Testing a trial state with one node for a cosh-type well in two-dimensional hyperbolic space

A particle in two-dimensional hyperbolic space of curvature −1 has H = −∇² + V with V = 2 cosh⁴r + (1/2) cosh²r (ħ²/2m = 1), where r is the distance from a fixed point. E₀ < E₁ < … are its levels among radial states. Here ∇²ψ = ψ″ + ψ′ coth r, with weight sinh r. Put y = sech²r ∈ (0, 1], so that y′ = −2y tanh r, tanh²r = 1 − y and V = 2/y² + 1/(2y). The state ψ = (y − 7/8)φ with φ = sech⁵r has as many nodes as the eigenfunction of E₁, and mean energy C. Prove or refute the claim E₁ ≤ C.

Bounds are rounded outwards (lower ones down, upper ones up), and C is rounded towards E₁. Gaps and percentages come from the rounded numbers as printed.

The variational principle covers the trial state only if it is orthogonal to the exact lowest state. Here ψ′/φ = (35/8 − 7y) tanh r. Averaging over the normalized φ², ⟨yⁿ⁺¹⟩/⟨yⁿ⟩ = (2n + 9)/(2n + 11), so ⟨1/y²⟩ = 9/5, ⟨1/y⟩ = 9/7, ⟨y⟩ = 9/11, ⟨y²⟩ = 9/13 and ⟨y³⟩ = 3/5. Then
  norm = ⟨49/64 − 7y/4 + y²⟩ = 49/64 − 63/44 + 9/13 = 239/9152
  kinetic = ⟨1225/64 − 5145y/64 + 441y²/4 − 49y³⟩ = 1225/64 − 46305/704 + 3969/52 − 147/5 = 6713/22880
  potential = ⟨49/(32y²) − 399/(128y) + 9/8 + y/2⟩ = 441/160 − 513/128 + 9/8 + 9/22 = 1989/7040
so C = (6713/22880 + 1989/7040)/(239/9152) = 52709/2390 < 22.06.

Let ξ = P exp(−∫W dr) have one node. States that vanish at ξ's node form a subspace of codimension one, on which Barta's argument works on each side, so E₁ ≥ inf U with U = Hξ/ξ = V + div W − W² + (2WP′ − ∇²P)/P and div W = W′ + W coth r. W is chosen to cancel the pole, and primes mean d/dr. Take P = y − 23/30 and W = (115/(84y) + 1) tanh r. Then
  2WP′ − ∇²P = −115/21 − 11y/21 + 10y² = (50/7 + 10y)(y − 23/30)
  V + div W − W² = 887/(7056y²) + 26413/(7056y) + 115/84 + 2y
  U = 887/(7056y²) + 26413/(7056y) + 715/84 + 12y
  y²(U − 89/4) = 887/7056 + 26413y/7056 − 577y²/42 + 12y³ = (y − 7/12)²(11/42 + 12y) + (1549/42336 − 27y/784) ≥ 0
so E₁ ≥ 89/4 = 22.25. That exceeds C, so the claim is false.

A second Ritz value is always an upper bound. Take φ = sech⁵r and the orthogonal χ = (y − 9/11)φ. Matrix elements are taken as (g, Hh) = ∫(g′h′ + Vgh). Averaging over the normalized φ², ⟨yⁿ⁺¹⟩/⟨yⁿ⟩ = (2n + 9)/(2n + 11), so ⟨1/y²⟩ = 9/5, ⟨1/y⟩ = 9/7, ⟨y⟩ = 9/11, ⟨y²⟩ = 9/13 and ⟨y³⟩ = 3/5. Then
  (φ, Hφ) = ⟨2/y² + 1/(2y) + 25 − 25y⟩ = 18/5 + 9/14 + 25 − 225/11 = 6767/770
  (φ, Hχ) = ⟨−18/(11y²) + 35/(22y) − 439/22 + 610y/11 − 35y²⟩ = −162/55 + 45/22 − 439/22 + 5490/121 − 315/13 = 2254/7865
  (χ, Hχ) = ⟨162/(121y²) − 711/(242y) + 2168/121 − 17789y/242 + 1169y²/11 − 49y³⟩ = 1458/605 − 6399/1694 + 2168/121 − 160101/2662 + 10521/143 − 147/5 = 351326/605605
  ‖χ‖² = ⟨81/121 − 18y/11 + y²⟩ = 81/121 − 162/121 + 9/13 = 36/1573
The Ritz values solve (E − 6767/770)(E − 175663/6930) = 1270129/353925, so E₀ ≤ 10753/630 − √((5738/693)² + 1270129/353925) < 8.58 and E₁ ≤ 10753/630 + √((5738/693)² + 1270129/353925) < 25.57.

So 22.25 ≤ E₁ ≤ 25.57, a gap of 22% of the spacing E₁ − E₀ (15.3). Numerically (uncertified) E₁ ≈ 23.726. On the same scale the lower bound misses it by 9.6%, and the upper by 12%.